How much charge puts AlH¹³⁺'s 2pπ level at −200/9?

An electron in ℝ³ has H = −½Δ − λ(13/r_A + 1/r_B) in atomic units, with A and B fixed 0.15 apart. 2pπ is the lowest level with axial angular momentum 1. We enclose the coupling λ at which its energy is −200/9.

Bounds are rounded outwards (lower ones down, upper ones up), and the denominator ⟨P·WP⟩ is rounded down. Gaps come from the printed bounds.

Put ξ = (r_A+r_B)/0.15, η = (r_B−r_A)/0.15 and ψ = (x+iy)e^(−0.5ξ)P(ξ,η), with AB along z. Times 2r_Ar_B, the equation becomes LP = λWP, with W = 2.1ξ + 1.8η ≥ 0.3 and
LP = −(ξ²−1)(P_ξξ − P_ξ) − 4ξ(P_ξ − 0.5P) − (1−η²)(P_ηη − 0.25P) + 4ηP_η.
L is symmetric for the weight [(ξ²−1)(1−η²)]e^(−ξ), under which ξ and η are independent, with ⟨ξ⟩ = 7/2, ⟨ξ²⟩ = 15, ⟨η²⟩ = 1/5, ⟨η⁴⟩ = 3/35, ⟨η⁶⟩ = 1/21, ⟨η⁸⟩ = 1/33 and ⟨η¹⁰⟩ = 3/143.

λ is the lowest eigenvalue of this problem, and Temple's bound needs a floor ρ under the second. The values of 1/λ are the eigenvalues of the attraction relative to −½Δ + 200/9. For one charge Z they are (3/20)Z times 1/2 (once), 1/3, 1/4, …, from hydrogen's levels at m = 1. By Weyl's inequality, the sum's second is at most A's second plus B's first. So 1/λ₂ ≤ (39/20)(1/3) + (3/20)(1/2), and ρ = 40/29 will do. Adding the two top ones already gives λ ≥ 20/21.

L acts as
L(1) = 0.25 + 2ξ − 0.25η²,
L(η) = 4.25η + 2ξη − 0.25η³,
L(η²) = −2 + 10.25η² + 2ξη² − 0.25η⁴,
L(η³) = −6η + 18.25η³ + 2ξη³ − 0.25η⁵,
so P = 48 + 21η + 5η² + η³ has LP = 2 + 96ξ + 83.25η + 42ξη + 39.25η² + 10ξη² + 13η³ + 2ξη³ − 1.25η⁴ − 0.25η⁵ and WP = 100.8ξ + 86.4η + 44.1ξη + 37.8η² + 10.5ξη² + 9η³ + 2.1ξη³ + 1.8η⁴.
Then ⟨P·LP⟩/⟨P·WP⟩ ≈ 18324.661/19104.658, the mean, is between 0.959172 and 0.959173, so λ ≤ 0.959173. The residual f = LP − 0.96WP is
2 − 0.768ξ + 0.306η − 0.336ξη + 2.962η² − 0.08ξη² + 4.36η³ − 0.016ξη³ − 2.978η⁴ − 0.25η⁵.
Averaged over η, f² is about 6.610 − 3.963ξ + 0.6385ξ², and its exact coefficients give ⟨f²⟩ ≤ 2.32. The variance is at most ⟨f²/W⟩/⟨P·WP⟩, and W ≥ 0.3 puts that under 2.32/(0.3×19104.658) ≤ 0.000405. Temple's bound, mean − variance/(ρ − mean), is λ ≥ 0.959172 − 0.000405/(40/29 − 0.959173) ≥ 0.95820.

Goerisch's device recovers what W ≥ 0.3 wastes: for any polynomial w, ⟨f²/W⟩ ≤ 2⟨fw⟩ − ⟨Ww²⟩ + ⟨(f−Ww)²⟩/0.3. From 7.74 at w = 0, the best w of degrees (0,1) in ξ and η gives 4.65 (λ ≥ 0.958592), (1,2) gives 1.80 (λ ≥ 0.958947), (1,4) gives 1.25 (λ ≥ 0.959016), (2,6) gives 0.588 (λ ≥ 0.959098) and (4,8) gives 0.320 (λ ≥ 0.959132).

At w = 0, dropping any term but the 48 from 48 + 21η + 5η² + η³ leaves [0.230, 0.980] without 21η, [0.907, 0.960] without 5η² and [0.9574, 0.9592] without η³.

Lehmann's method maximizes Temple's bound over all P of given degrees in ξ and η, still with ρ = 40/29. The small w has the same degrees as P, and the large w, which the gap refers to, one more in ξ and two more in η. Each row raises whichever degree turns out to help more.
degrees | λ ≥ (small w) | λ ≥ (large w) | λ ≤ | gap/λ | time
(0,0) | 0.277 | 0.896 | 0.980 | 8.8% | 1 ms
(0,1) | 0.9267 | 0.9556 | 0.9598 | 0.44% | 2 ms
(0,2) | 0.95797 | 0.95895 | 0.95918 | 0.024% | 3 ms
(1,2) | 0.958774 | 0.959065 | 0.959160 | 0.0099% | 8 ms
(1,3) | 0.959038 | 0.959112 | 0.959154 | 0.0044% | 10 ms
(2,3) | 0.959113 | 0.959137 | 0.959153 | 0.0017% | 30 ms
(3,3) | 0.9591361 | 0.9591461 | 0.9591520 | 0.00062% | 40 ms
(4,3) | 0.9591436 | 0.9591493 | 0.9591519 | 0.00027% | 70 ms
(5,3) | 0.9591464 | 0.9591505 | 0.9591519 | 0.00015% | 0.1 s

By scaling, charges 13 and 1 at the distance 0.15λ have the energy (−200/9)/λ². By the virial theorem, distance times energy falls as they part, so AlH¹³⁺ at 0.15 has 2pπ below (−200/9)/0.959152 ≤ −23.16.